An exciton in a square quantum well in a magnetic field

An electron and a hole with m_h/m_e = 3 lie between hard walls at z = 0 and 0.5. With p their relative momentum in the plane and r their distance, H = ½(p + A)² − 0.375∂²/∂z_e² − 0.125∂²/∂z_h² − 1/r, and A = 0.25(−y, x), in effective atomic units. In the continuum, enclose E, the lowest level with L_z = 0 that is even about the midplane, measured from 2π² + 0.25.

Bounds are rounded outwards (lower ones down, upper ones up), with the costs Δ rounded down, and θ and the lowest K up. Percentages come from the printed bounds, and the one after “at most” is rounded up.

With ρ the distance in the plane, 1/r ≤ 1/ρ, and dropping the diamagnetic term gives the two-dimensional level n = 1/2, E ≥ −2 − 0.25, the last term being B(L_z − 1)/2.

Subband n is sin(nπz/0.5). The next six pairs of electron and hole subbands of even parity, (1, 3), (2, 2), (1, 5), (2, 4), (3, 1) and (3, 3), cost 2, 3, 6, 6, 6 and 8 times 2π² more than the lowest, or at least Δ = 39.4, 59.2, 118, 118, 118 and 157. Hydrogen's ground state and the diamagnetic inequality give ⟨1/r⟩ ≤ √(2⟨K⟩) for the whole kinetic energy K. The ratio of that bound to K's excess over the threshold falls as K grows. So in the higher subbands it is greatest at their lowest K, about 59.5, where it's √119/39.4 ≤ θ = 0.28. So 0.72Δ is left after the attraction. Let V(ρ) be the elements of 1/r from the lowest subband, with V₁ the diagonal one. Keeping that subband alone, the planar well of depth V₁ bounds E from above. Completing a square with each higher subband's remaining cost gives the deeper well W = V₁ + ΣV²/(0.72Δ), which bounds it from below. The table shows three of the V. Its W sums five, unrounded, and charges the rest of the variance to the sixth Δ.
ρ | 1/ρ | V₁ | V to (1, 3) | V to (2, 2) | V to (1, 5) | variance of 1/r | W | 0.83/ρ + 0.34 + 0.03125ρ²
0.02 | 50.0 | 16.0 | −3.3 | 6.4 | −0.069 | 160 | 18.4 | 41.8
0.03 | 33.3 | 13.7 | −2.6 | 4.9 | −0.067 | 78 | 14.9 | 28.0
0.05 | 20.0 | 10.8 | −1.7 | 3.2 | −0.063 | 27 | 11.3 | 16.9
0.09 | 11.1 | 7.76 | −0.92 | 1.7 | −0.052 | 5.8 | 7.88 | 9.56
0.1 | 10.0 | 7.26 | −0.80 | 1.5 | −0.050 | 4.3 | 7.35 | 8.64
0.2 | 5.00 | 4.37 | −0.26 | 0.46 | −0.027 | 0.37 | 4.38 | 4.49
0.4 | 2.50 | 2.39 | −0.055 | 0.096 | −0.0081 | 0.015 | 2.39 | 2.42
0.6 | 1.67 | 1.63 | −0.019 | 0.033 | −0.0031 | 0.0018 | 1.63 | 1.73
1 | 1.00 | 0.992 | −0.0045 | 0.0077 | −7.9e-4 | 1.0e-4 | 0.992 | 1.20
2 | 0.500 | 0.499 | −5.9e-4 | 0.0010 | −1.1e-4 | 1.7e-6 | 0.499 | 0.880
The last column is proved to exceed W, so E ≥ −0.25 − 0.34 − 0.83²/(2·0.5²) ≥ −1.97. The mean squared separation along z is 0.25·(1/6 − 1/π²) ≈ 0.01634, so far out V₁ ≈ 1/ρ − 0.00817/ρ³.

Fine staircases put V₁'s level between −1.5466 and −1.5422, so E ≤ −1.5422. All the V² add up to the variance of 1/r in the lowest subband, so W's sum can stop after a few terms, with the remainder charged to the next Δ:
terms | next Δ | lower | gap/binding | seconds
0 | 39.4 | −1.5994 | 3.7% | 0.4
1 | 59.2 | −1.5825 | 2.6% | 0.4
2 | 118 | −1.5711 | 1.9% | 0.4
3 | 118 | −1.5711 | 1.9% | 0.4
5 | 157 | −1.5687 | 1.7% | 0.4
So one subband misses at most 1.8% of the binding energy, which is taken at the upper bound. The staircases' own error is 17% of the last gap.

The one-subband state has ⟨ρ⟩ ≈ 0.668 and ⟨V₁⟩ ≈ 2.30, and ⟨V²⟩/Δ is 0.11/39.4 ≈ 0.0028 for (1, 3), 0.39/59.2 ≈ 0.0066 for (2, 2), 2.7e-4/118 ≈ 2.3e-6 for (1, 5), 0.039/118 ≈ 3.3e-4 for (2, 4) and 0.11/118 ≈ 9.3e-4 for (3, 1) (uncertified).

Scaling the width, with each E measured from its own subband:
width | θ | lower | upper | gap/binding
0.15 | 0.083 | −1.91621 | −1.91126 | 0.26%
0.3 | 0.17 | −1.7305 | −1.7182 | 0.72%
0.4 | 0.23 | −1.6408 | −1.6221 | 1.2%
0.5 | 0.28 | −1.5687 | −1.5422 | 1.7%
0.6 | 0.34 | −1.5106 | −1.4741 | 2.5%